Closed-walk bounds for the Γ-matrix Kitaev model on a bond-depleted body-centred cubic lattice, K = (3, 1, 2, 2)

Spins 3/2, each with five anticommuting Hermitian matrices Γ that square to 1, sit on an infinite body-centred cubic lattice with 9/20 of its bonds removed. Its 3D cell has five sites (A1, A2, B1, B2, C), and B2(−1,0,0) is B2 shifted by (−1,0,0) cells. Each cell's eleven bonds form four symmetry classes:
class 1, K₁ = 3: A1–B2, A1–B2(−1,0,0), A1–B2(0,1,0), A2–B1, A2–B1(1,0,0), A2–B1(0,−1,0) (making sheets)
class 2, K₂ = 1: A1–C, A2–C(1,1,2) (making three-site paths)
class 3, K₃ = 2: A1–B1, A2–B2 (making dimers)
class 4, K₄ = 2: B1–B2(0,1,1) (making dimers)
A site uses a different Γ for each of its bonds in H = Σ K ΓᵢΓⱼ. Bound the ground-state energy per site, e, without assuming a flux sector.

Bounds are rounded outwards (lower ones down, upper ones up). Gaps come from the printed bounds.

Kitaev's mapping turns H into free Majorana fermions with conserved bond signs uᵢⱼ = −uⱼᵢ = ±1. For the best signs, e = −⟨|ε|⟩/2, averaged over the eigenvalues ε of Mᵢⱼ = iKuᵢⱼ. Row sums show |ε| ≤ 13. The moments μₙ = ⟨εⁿ⟩ count closed walks, and odd loops cancel against their reverses. Let w₁, w₂, w₃, w₄ be the mean product of iu around these loops, from −1 (π flux) to 1:
w₁: A1–B1–A2–B2, three squares a cell
w₂: A1–B2–A2–B1–A2(−1,0,0)–B2(−1,0,0), six hexagons a cell
w₃: A1–B2–A1(1,0,0)–B2(1,1,0)–A1(1,1,0)–B2(0,1,0), two hexagons a cell
w₄: A1–B2–B1(0,−1,−1)–A2(0,0,−1)–B1(0,0,−1)–B2(0,1,0), three hexagons a cell
With ΣK² = 32 at A1, 35 at B1 and 2 at C,
  μ₂ = 136/5
  μ₄ = 7932/5 + (864/5)w₁
  μ₆ = 552304/5 + (139968/5)w₁ + (23328/5)w₂ + (17496/5)w₃ + (11664/5)w₄
  μ₈ = 42013484/5 + (17276544/5)w₁ + (5007744/5)w₂ + (3429216/5)w₃ + 497664w₄ + (2658096/5)v
where −1 ≤ v ≤ 1 averages the 81 further loops a cell that 8 steps can trace.

Cauchy–Schwarz gives e ≥ −√μ₂/2 ≥ −2.6077. An even polynomial that touches t = |ε| from above at 3 and 8 uses more:
  83520 + 13465t² − 170t⁴ + t⁶ − 63888t = (t − 3)²(t − 8)²(145 + 22t + t²) ≥ 0.
Averaging gives 63888⟨|ε|⟩ ≤ 1452704/5 − (6912/5)w₁ + (23328/5)w₂ + (17496/5)w₃ + (11664/5)w₄, which is at most 1512104/5, at w₁ = −1, w₂ = 1, w₃ = 1 and w₄ = 1. So e ≥ −17183/7260 > −2.3669.

For a trial sector, take u = 1 along each bond as listed, but −1 on A1–B2(−1,0,0), A2–B1(1,0,0), A1–B1, A1(0,0,1)–B2(0,0,1), A1(0,0,1)–B2(0,1,1) and A2(0,0,1)–B1(1,0,1), repeated by (1,2,0), (1,0,0) and (0,1,1). Then w₁ = −1, w₂ = 1, w₃ = 1 and w₄ = 1, and this sector has μ₄ = 7068/5 and μ₆ = 464824/5. Hölder's inequality gives e ≤ −√(μ₂³/μ₄)/2 ≤ −1.8865, and polynomials under |ε| of degree 8 and 32 give −2.0912 and −2.1785. An uncertified band sum is −2.1921.

Any even polynomial above |ε| on [0, 13] bounds e from below once every loop is given its worst flux. A linear program picks one of each degree, and Sturm's theorem checks it. The last two columns describe the uncertified optimum, and like the gap they use the loop relations.
degree | loop types | e ≥ | with loop relations | relative gap to −2.1785 | touches at t | w₁, w₂, w₃, w₄
2 | 0 | −2.6077 | −2.6077 | 20% | 5.2 | –
4 | 1 | −2.5030 | −2.5030 | 15% | 4.7, 13.0 | −1
6 | 4 | −2.3603 | −2.3603 | 8.3% | 3.4, 8.3 | −1, 1, 1, 1
8 | 15 | −2.3545 | −2.3405 | 7.4% | 3.1, 8.0, 13.0 | −1, 1, 1, 1
10 | 71 | −2.3507 | −2.2944 | 5.3% | 2.3, 6.4, 9.4 | −1, 1, 1, 1
The 1404 loop relations at degree 10 are among the linear inequalities that follow when two loops' signs fix that of a third.

The best lower bound is the table's entry for degree 10 with loop relations, from a separate polynomial that isn't printed. So −2.2944 ≤ e ≤ −2.1785. The 0.1159 between the bounds is too wide for this energy argument to fix the sign of w₁, w₂ or w₃. Only w₁, w₂ and w₃ were tested in this way.